A strict-correlation bound on the ground state of four electrons hopping on 9 sites of a triangular lattice

A finite lattice model has four spin-½ electrons, at most two per site. Along two unit vectors at 60°, the sites are A (1,0), B (2,0), C (3,0), D (1,1), E (3,1), F (0,2), G (1,2), H (0,3), J (1,3):

  A B C
   D   E
  F G
   H J

The screened pair energy 200 exp(−r/3)/r is rounded to w = 143, 65, 51, 31, 25 at squared distances r² = 1, 3, 4, 7, 9. A pair on one site has w = 290. A neutralizing background, −(4/9)Σ_j w_ij, gives the rounded site energies v = A −369, B −428, C −369, D −486, E −337, F −428, G −486, H −401, J −369. With n_i counting the particles on site i, the Hamiltonian is Ĥ = T + Σ v_i n_i + W, where W is the total repulsion and T hops with amplitude −t = −50 along the bonds AB, AD, BC, BD, CE, DF, DG, FG, FH, GH, GJ, HJ. E₀ is its lowest eigenvalue.

Bounds are rounded outwards (lower ones down, upper ones up). Gaps come from the printed numbers.

The pair energies are
    A   B   C   D   E   F   G   H   J
A 290 143  51 143  31  65  51  31  25
B     290 143 143  65  51  65  31  31
C         290  65 143  31  51  25  31
D             290  51 143 143  65  51
E                 290  31  65  31  51
F                     290 143 143  65
G                         290 143 143
H                             290 143
J                                 290

Upper bounds. Without hopping, the best configuration (list of occupied sites) is ACGH, with repulsion 51 + 51 + 31 + 51 + 25 + 143 = 352 and site energy −1625, so E₀ ≤ −1273. A trial vector from diagonalizing 1296 states of least |S_z| gives E₀ ≤ −1665.28, with ⟨n⟩ = A 0.38, B 0.53, C 0.54, D 0.44, E 0.25, F 0.41, G 0.60, H 0.51, J 0.33 (rounding makes them total 3.99). Gaps are relative to the 392.28 that hopping gains.

Lower bounds. For any potential u, Ĥ = (T + Σ (v_i + u_i) n_i) + (W − Σ u_i n_i). The first part describes free fermions, and is at least the sum of its lowest filled levels, which are rounded down here. The second is classical, and is at least its minimum over the 414 configurations.
1. Take u = 0. The filled levels sum to −2·607.44 − 2·519.89 = −2254.66. The classical minimum is 268, at ACFJ (tied with AEFJ). So E₀ ≥ −1986.66 (gap 82%).
2. Take u = −v, which leaves bare hopping. The filled levels sum to −2·155.63 − 2·99.42 = −510.10. The classical minimum is 352 − 1625 = −1273, at ACGH. So E₀ ≥ −1783.10 (gap 30%).
3. Take the mean field of the trial occupations, Σ_{j≠i} w_ij ⟨n_j⟩ + 145⟨n_i⟩, rounded and shifted: u = (44, 108, 38, 170, 0, 113, 160, 78, 45). The filled levels sum to −2·476.67 − 2·423.30 = −1799.94. The classical minimum is 386 − 366 = 20, at CDFJ. So E₀ ≥ −1779.94 (gap 29%).
4. Maximize over u, which is Kohn–Sham theory with the strictly correlated functional, and round: u = (61, 153, 55, 197, 0, 122, 200, 91, 67). The filled levels sum to −2·452.52 − 2·399.63 = −1704.30. The classical minimum is 352 − 407 = −55, at ACGH (tied with BDEH, BDFJ, BEFG and CDFJ). So E₀ ≥ −1759.30 (gap 24%).

Before u is rounded, mixtures of the free ground states and of the classical minima share one density, A 0.39, B 0.49, C 0.51, D 0.47, E 0.32, F 0.44, G 0.53, H 0.56, J 0.30 (uncertified; rounding makes them total 4.01). The determinant of the filled levels is itself a trial state, with energy at most −1619.2. The gap of 94.02 has two sources: the trial vector lies 25.14 above step 4's sum of levels and 68.88 above its classical minimum. Eight of the vector's likeliest configurations are
configuration | repulsion W | Σu | W − Σu above its minimum | probability
ACGH | 51 + 51 + 31 + 51 + 25 + 143 = 352 | 407 | 0 | 0.038
BCGH | 143 + 65 + 31 + 51 + 25 + 143 = 458 | 499 | 14 | 0.032
CDGH | 65 + 51 + 25 + 143 + 65 + 143 = 492 | 543 | 4 | 0.030
ACFG | 51 + 65 + 51 + 31 + 51 + 143 = 392 | 438 | 9 | 0.028
BCFG | 143 + 51 + 65 + 31 + 51 + 143 = 484 | 530 | 9 | 0.026
ACFH | 51 + 65 + 31 + 31 + 25 + 143 = 346 | 329 | 72 | 0.019
BCFH | 143 + 51 + 31 + 31 + 25 + 143 = 424 | 421 | 58 | 0.019
ACGJ | 51 + 51 + 25 + 51 + 31 + 143 = 352 | 383 | 24 | 0.019

Changing the hopping, with u optimized anew and each gap relative to that hopping's gain:
t | E₀ ≥, with u = 0 | E₀ ≥, best u | E₀ ≤ | gap
3 | −1677.5 | −1298.61 | −1276.48 | 636%
8 | −1686.5 | −1346.67 | −1300.29 | 170%
30 | −1811.0 | −1561.87 | −1478.87 | 40%
50 | −1986.7 | −1759.30 | −1665.28 | 24%
80 | −2275.9 | −2060.98 | −1957.52 | 15%
300 | −4498.6 | −4298.57 | −4179.73 | 4.1%